Ground-state conditions on ⟨ZZ⟩ for the transverse-field Ising antiferromagnet on the stacked triangular lattice, J = (1, 1), h = 10

Spins 1/2 with Pauli matrices X, Y, Z sit on the infinite stacked triangular lattice (identical layers directly above each other). Its 3D cell has one site (A), and A(1,0,0) is A shifted by (1,0,0) cells. Each cell's four bonds form two symmetry classes:
class 1, J₁ = 1: A–A(1,0,0), A–A(0,1,0), A–A(1,−1,0) (in a layer, making sheets)
class 2, J₂ = 1: A–A(0,0,1) (between layers, making chains)
H = Σ J ZᵢZⱼ − h Σ Xᵢ counts each bond once, with h = 10. Bound z₁, the mean of ⟨ZZ⟩ over the class-1 bonds, from both sides, for every periodic state that has the least energy per site, e.

Bounds and ranges are rounded outwards (lower ends down, upper ends up). Widths and percentages come from the printed numbers.

Let z₁, z₂ be the means of ⟨ZZ⟩ over each class and x that of ⟨X⟩ over the sites. Then e = 3z₁ + z₂ − 10x. A ground state is stationary, ⟨[H, O]⟩ = 0 for any local O. It is also stable, ⟨P†[H, P]⟩ ≥ 0, as no local operator P can lower its energy (Bratteli–Kishimoto–Robinson). Both conditions are linear in the state, so they survive averaging over symmetries.

Call A site 0 and its neighbours A(1,0,0), A(−1,0,0), A(0,1,0), A(0,−1,0), A(1,−1,0), A(−1,1,0), A(0,0,1), A(0,0,−1) sites 1 to 8. Then
  [H, Z₀]/2i = 10Y₀
  [H, Y₀]/2i = −10Z₀ − X₀Z₁ − X₀Z₂ − X₀Z₃ − X₀Z₄ − X₀Z₅ − X₀Z₆ − X₀Z₇ − X₀Z₈
For P = aZ₀ + ibY₀, stability reads a²(10x) + 2ab(10) + b²(10x − 6z₁ − 2z₂) ≥ 0 for all real a and b. So x > 0 and, since |⟨ZZ⟩| ≤ 1, the determinant gives 10x² + 8x ≥ 10. That alone proves x ≥ 0.677.
Stationarity of Y₀Z₁, with equivalent strings merged, is
  −x + 10⟨Y₀Y₁⟩ − 10z₁ − ⟨X₀Z₁Z₂⟩ − 2⟨X₀Z₁Z₃⟩ − 2⟨X₀Z₁Z₄⟩ − 2⟨X₀Z₁Z₇⟩ = 0.

Any state bounds e from above. These repeat a unit along the given cell vectors, perhaps with commuting or disjoint gates on top, so that interval arithmetic can evaluate them on the infinite lattice.
optimized unit | repeated by | e ≤
one unentangled spin | (1,0,0) (0,1,0) (0,0,1) | −10 + 10⁻⁶
one spin with 4 commuting gates exp(−iθSᶻSᶻ), one a bond, in local axes | (1,0,0) (0,1,0) (0,0,1) | −10.0922
one 16-site cluster | (3,−2,0) (1,2,0) (0,0,2) | −10.0536
one 16-site cluster joined by two 4-site, two 3-site and one 2-site gate | (3,−2,0) (1,2,0) (0,0,2) | −10.0783

The matrix ⟨P†Q⟩ over any list of operators is positive semidefinite in every state. A ground state averaged over symmetries keeps its energy, so entries can be equated under translations and 24 point operations, and many vanish or coincide by spin symmetries and time reversal. Optimizing over the remaining entries, or moments, is a semidefinite program, whose dual certificate is verified in interval arithmetic. The list is centred on A, with 1 included, and reach is the sum of an operator's sites' distances from the centre, in bonds. This positivity uses X, Y, Z to reach 3 (273); H's own bond strings to reach 4 (82); other Pauli strings on bonds to reach 2 (112). Stability uses X, Y, Z to reach 2 (105); bond strings to reach 1 (72). The equations come from those short products O of two listed operators whose commutator needs no new moment. Each row minimizes and maximizes z₁, and also e where no trial energy is assumed.
row | constraints | moments | equations | z₁ | width, of the possible 2 | e | seconds for z₁
1 | positivity, and e at most the unentangled state's | 670 | 0 | −0.094 to 0.008 | 5.1% | ≥ −10.0949 | 4
2 | positivity, and e at most the best trial state's | 670 | 0 | −0.053 to −0.036 | 0.85% | ≥ −10.0949 | 5
3 | positivity and stationarity, with no trial state | 670 | 13 | −0.318 to 0.588 | 45% | −10.0949 to 10.1119 | 4
4 | row 3, and stability for P on one site | 670 | 13 | −0.053 to −0.036 | 0.85% | −10.0949 to −10.0012 | 5
5 | row 3, and stability for sums of one-site operators | 694 | 22 | −0.045 to −0.044 | 0.050% | −10.0949 to −10.0922 | 5
6 | row 5, with bond strings in those sums | 1303 | 106 | −0.045 to −0.044 | 0.050% | −10.0948 to −10.0944 | 12
7 | row 6 without stationarity | 1303 | 0 | −0.046 to −0.043 | 0.15% | −10.0949 to −10.0943 | 10
8 | row 6, and e at most the best trial state's | 1303 | 106 | −0.045 to −0.044 | 0.050% | ≥ −10.0948 | 10
9 | row 8 with longer lists | 2326 | 180 | −0.045 to −0.044 | 0.050% | ≥ −10.0948 | 28

Row 9 takes H's own bond strings to reach 6 (252) for positivity and bond strings to reach 2 (126) for stability. The trial energy alone (row 2) leaves a window of 0.017, stability and stationarity alone (row 6) leave 0.001, and together (row 8) they leave 0.001. With no wavefunction at all, the conditions prove e ≤ −10.0944, which beats every trial state here.

The rows' certificates aren't printed. Row 6 gives the best lower bound on e, and row 6 the best upper one. So −10.0948 ≤ e ≤ −10.0944. Diagonalizing 16 sites with periods (2,−2,−1) (1,2,−1) (1,0,2) gives an uncertified −10.0905, which the upper bound rules out for the infinite lattice.
The result is −0.045 ≤ z₁ ≤ −0.044, from row 5. The unentangled state has 0.000, which is ruled out, and the best trial state has −0.043, which is ruled out. Row 8 also bounds other symmetry-averaged means:
mean | proved range
z₂ | −0.053 to −0.051
x | 0.990 to 0.991
ZZ on A–A(1,0,1) (2 steps apart) | 0.006 to 0.007
ZZ on A–A(1,1,0) (2 steps apart) | 0.005 to 0.007
ZZ on A–A(1,1,1) (3 steps apart) | −0.003 to 0.000
ZZ on A–A(2,0,1) (3 steps apart) | −0.002 to 0.001

At other fields, row 6 needs no trial state to give:
h | z₁ | e | width of e's range, relative to its lower end
4 | −0.167 to −0.095 | −4.2468 to −4.2109 | 0.85%
6 | −0.074 to −0.069 | −6.1560 to −6.1528 | 0.052%
8 | −0.055 to −0.054 | −8.1176 to −8.1167 | 0.011%
12 | −0.038 to −0.037 | −12.0795 to −12.0792 | 0.0025%
14 | −0.033 to −0.032 | −14.0686 to −14.0683 | 0.0021%
18 | −0.026 to −0.025 | −18.0538 to −18.0535 | 0.0017%